Three electrons on a ring with a well

Three electrons (ħ = m = 1) move in the continuum on a ring of circumference 12, with −6 ≤ x ≤ 6, in the potential v(x) = −0.2χ[−0.5, 0.5], where χ is 1 on its interval and 0 elsewhere. They have the softened Coulomb repulsion w(r) = 1/√(r² + 0.0625) along the chord r = (12/π)|sin(πΔx/12)|. E is the lowest doublet without flux. What does a flux Φ of half a quantum do?

Bounds, including those on w and one-electron levels, are rounded outwards (lower ones down, upper ones up). Gaps come from the printed numbers.

The lowest one-electron levels are:
Φ | orbital | free wavenumber | energy to first order in v | certified at least
0 | 1 | 0 | 0 − 0.017 | −0.024
0 | 2, 3 | ±(1/6)π | 0.137 − 0.017 ± 0.016 | 0.105, 0.136
0 | 4, 5 | ±(1/3)π | 0.548 − 0.017 ± 0.014 | 0.519, 0.545
½ | 1, 2 | ±(1/12)π | 0.034 − 0.017 ± 0.016 | −0.006, 0.034
½ | 3, 4 | ±(1/4)π | 0.308 − 0.017 ± 0.015 | 0.278, 0.306
Dropping w gives E ≥ −2 × 0.024 + 0.105 = 0.057, and w ≥ w(12/π) ≥ 0.261 for each of three pairs raises that to 0.840.

A preliminary trial state gives E ≤ 1.32. Bazley's inequality w ≥ P[P(w + c)⁻¹P]⁻¹P − c holds for any projection P and shift c > 0. If P keeps the orbital products with energy under the cutoff 1.32 + 3c, all others stay at or above 1.32, and a finite matrix gives the bound. Projected singly, the pairs in the orbitals (1,1,2), even or odd under exchange, would trade means for harmonic means:
pair | number | ⟨w⟩ | 1/⟨1/(w + 0.3)⟩ − 0.3
(1,1) even | 1 | 0.751 | 0.488
(1,2) odd | 1.5 | 0.666 − 0.341 ≈ 0.325 | 0.311
(1,2) even | 0.5 | 0.666 + 0.341 ≈ 1.007 | 0.638
First order is about 0.057 + 0.751 + 1.5 × 0.325 + 0.5 × 1.007 ≈ 1.799. The cutoff 2.22 keeps 84 doublets and gives 1.303. The best trial state's main configurations in the first eight orbitals have these uncertified weights.
orbitals | energy | in that matrix's lowest state | in the best trial state
(1,1,2) | −2 × 0.024 + 0.105 = 0.057 | 0.6031 | 0.5820
(2,3,3) | 0.105 + 2 × 0.136 = 0.377 | 0.1574 | 0.1615
(1,2,4) | −0.024 + 0.105 + 0.519 = 0.600 | 0.0775 | 0.0827
(1,3,5) | −0.024 + 0.136 + 0.545 = 0.657 | 0.0631 | 0.0676
(1,2,2) | −0.024 + 2 × 0.105 = 0.186 | 0.0530 | 0.0540
(1,3,3) | −0.024 + 2 × 0.136 = 0.248 | 0.0256 | 0.0262
(3,4,5) | 0.136 + 0.519 + 0.545 = 1.200 | 0.0056 | 0.0068
all others | – | 0.0147 | 0.0192

Rayleigh–Ritz gives upper bounds, and gaps are relative to w's effect, 1.25.
c | cutoff | states | lower | upper | gap | time
0.3 | 2.22 | 84 | 1.3031 | 1.3120 | 0.71% | 80 ms
1 | 4.32 | 245 | 1.3067 | 1.3101 | 0.27% | 0.17 s
3 | 10.32 | 922 | 1.30853 | 1.30916 | 0.050% | 0.85 s
So 1.30853 ≤ E ≤ 1.30916. The trial state has ⟨Σw⟩ ≈ 1.07 and largest natural occupations 1.446, 0.925, 0.463, 0.083.

The same method encloses the other states.
state | bound without w | main orbitals and weight | lower | upper | minus E
lowest quartet at Φ = 0 | 0.217 | (1,2,3), 97% | 1.282696 | 1.282743 | [−0.026464, −0.025787]
lowest doublet at Φ = ½ | 0.022 | (1,1,2), 58% | 1.27618 | 1.27680 | [−0.03298, −0.03173]
lowest quartet at Φ = ½ | 0.306 | (1,2,3), 98% | 1.366284 | 1.366329 | [0.057124, 0.057799]
The flux lowers the ground state by between 0.005896 and 0.006563. The ground state is a quartet at Φ = 0 and a doublet at Φ = ½.

Other repulsions give:
w | ground state at Φ = 0 | at Φ = ½ | shift
0.1/√(r² + 0.0625) | doublet [0.22253, 0.22309] | doublet [0.18944, 0.19001] | [−0.03365, −0.03252]
0.25/√(r² + 0.0625) | doublet [0.4386, 0.4403] | doublet [0.4065, 0.4083] | [−0.0338, −0.0303]
0.5/√(r² + 0.0625) | doublet [0.7515, 0.7537] | doublet [0.7195, 0.7216] | [−0.0342, −0.0299]
1.5/√(r² + 0.0625) | quartet [1.79738, 1.79772] | doublet [1.80048, 1.80121] | [0.00276, 0.00383]